Rotational levels of ⁹Be⁷⁴Ge up to J = 80

For the ³Σ⁻ state of ⁹Be⁷⁴Ge, with electron spin ignored, let ρ = r/(2.19 Å) > 0 be the scaled bond length and z = 1 − 1/ρ. At rotational quantum number J, in cm⁻¹,

H_J = 0.4376(−d²/dρ² + J(J + 1)/ρ²) + V, V = 143300z² − 170000z³ − 366000z⁴ − 277000z⁵ + 3700000z⁶.

The constant B = 0.4376 belongs to the reduced mass 8.0328 u. V was fitted to CCSD(T)/def2-TZVPP energies from 1.86 to 2.75 Å (rms error 4 cm⁻¹ about its unrounded minimum) and made to keep a single well outside that range; the rounded numbers define H_J.

Bound the lowest eigenvalue E(J) for J ≤ 80, and the rotational constant B₀ = 0.4376⟨1/ρ²⟩ of the J = 0 state. All claims are about this model, not about experiment.

Bounds, including the coefficients of linear ones, the range of B₀'s percentage change and any figure marked "at least", are rounded outwards (lower ones down, upper ones up). Gaps and percentages come from the printed numbers.

By Sturm's theorem V ≥ 81420(z − 0.0006)² − 0.07 for all z < 1. The right side is Kratzer's potential, 81420/ρ² − 162742.3/ρ + 81322.26. Its 1/ρ² term joins the centrifugal one, leaving a Coulomb problem at any J. With g = 81420/0.4376 = 186060.329 and n = ½ + √(g + (J + ½)²),

E(J) ≥ 81420·0.9994²·(1 − g/n²) − 0.07.

At J = 0, n = 431.847400 and E ≥ 188.2; at J = 80, n = 439.294461 and E ≥ 2915.7. The curve 80000(z + 0.002)² − 1, also under V and with its own g = 182815.356, gives a lower bound β on the next level when n is raised by 1.

Trial functions ρ^p exp(−bρ) have rational moments. For J = 0 take p = 567.9 and b = 566, so that (1135.8 − k)⟨zᵏ⁺¹⟩ = (3.8 − 2k)⟨zᵏ⟩ + k⟨zᵏ⁻¹⟩ and ⟨z⟩ = 0.00335, ⟨z²⟩ = 0.000886519, ⟨z³⟩ = 5.75×10⁻⁶, ⟨z⁴⟩ = 2.34×10⁻⁶, ⟨z⁵⟩ = 1.16×10⁻⁸ and ⟨z⁶⟩ = 1.03×10⁻⁸. The kinetic energy is 0.4376·566²/1134.8 = 123.535 and ⟨V⟩ = 127.038 − 0.977 − 0.855 − 0.003 + 0.038. The sum ε, rounded up below, is an upper bound, and with the variance σ² Temple's lower bound is ε − σ²/(β − ε).

J | Kratzer's bound | p | b | ε | σ² | β | Temple's bound
0 | 188.2 | 567.9 | 566 | 248.78 | 121 | 559.7 | 248.38
20 | 370.7 | 566.6 | 564 | 431.27 | 124 | 741.8 | 430.86
40 | 896.3 | 564.8 | 560 | 958.63 | 128 | 1266.3 | 958.21
60 | 1751.6 | 558.3 | 550 | 1822.91 | 140 | 2119.7 | 1822.42
80 | 2915.7 | 550.1 | 537 | 3010.75 | 157 | 3280.7 | 3010.16

At J = 80 the gap between the bounds, relative to the rotational energy 2762, is 3.4% with Kratzer's curve (200 ms) and 0.021% with Temple's (70 ms, given β). Mixing in the powers ρ^(p−2) to ρ^(p+2) gives [3010.62947, 3010.63025], or 2.8×10⁻⁵% (4 ms, given β, p and b), and with ρ^(p−4) to ρ^(p+4) the gap is 7.2×10⁻⁸% (6 ms). Those nine functions give 248.693613 ≤ E(0) ≤ 248.693615, 431.178616 ≤ E(20) ≤ 431.178617, 958.539654 ≤ E(40) ≤ 958.539655, 1822.801025 ≤ E(60) ≤ 1822.801027 and 3010.630150 ≤ E(80) ≤ 3010.630152.

H_J is linear in λ = J(J + 1), so E is a minimum of linear functions and concave in λ. It lies above the chord from λ = 0 to 6480, and below the line given by the J = 0 trial function, whose ⟨1/ρ²⟩ is 1132²/(1135.8·1134.8). For all 81 values of J at once,

248.693 + 0.426224λ ≤ E(J) ≤ 248.78 + 0.43506λ.

At J = 40 (λ = 1640) this reads 947.70036 ≤ E ≤ 962.2784. The chord loses 11 there, against 62 for Kratzer's curve.

B₀ is the slope at λ = 0, so it lies between the slopes of the chords on either side. The operator is just as well defined for the unphysical λ = ±¼. Thirteen functions give E ≥ 248.584849726 at λ = −¼, E ≤ 248.693614094 at 0 and E ≥ 248.802378289 at ¼, so 0.43505678 ≤ B₀ ≤ 0.43505748. Zero-point motion thus changes the rotational constant of ⁹Be⁷⁴Ge by −0.5812% to −0.5810%. Dunham's first-order estimate, with ω = 2√(0.4376·143300) and a₁ = −170000/143300 − 2, is B + 3B²(1 + a₁)/ω = 0.4350922, too high by at least 3.4×10⁻⁵.

Concavity also makes the rigid rotor E(0) + B₀λ an upper bound. Its certified excess, beside the usual centrifugal estimate (0.4376²/143300)λ², is:

J | excess | estimate
20 | [0.23884, 0.23915] | 0.23573
40 | [3.6470, 3.6483] | 3.5941
60 | [18.2004, 18.2030] | 17.901
80 | [57.2313, 57.2360] | 56.11

At J = 80 the estimate is too low by at least 1.1.

Gaps and ratios use the printed bounds unless stated. Intermediate decimals and uncertified values are each rounded from full precision.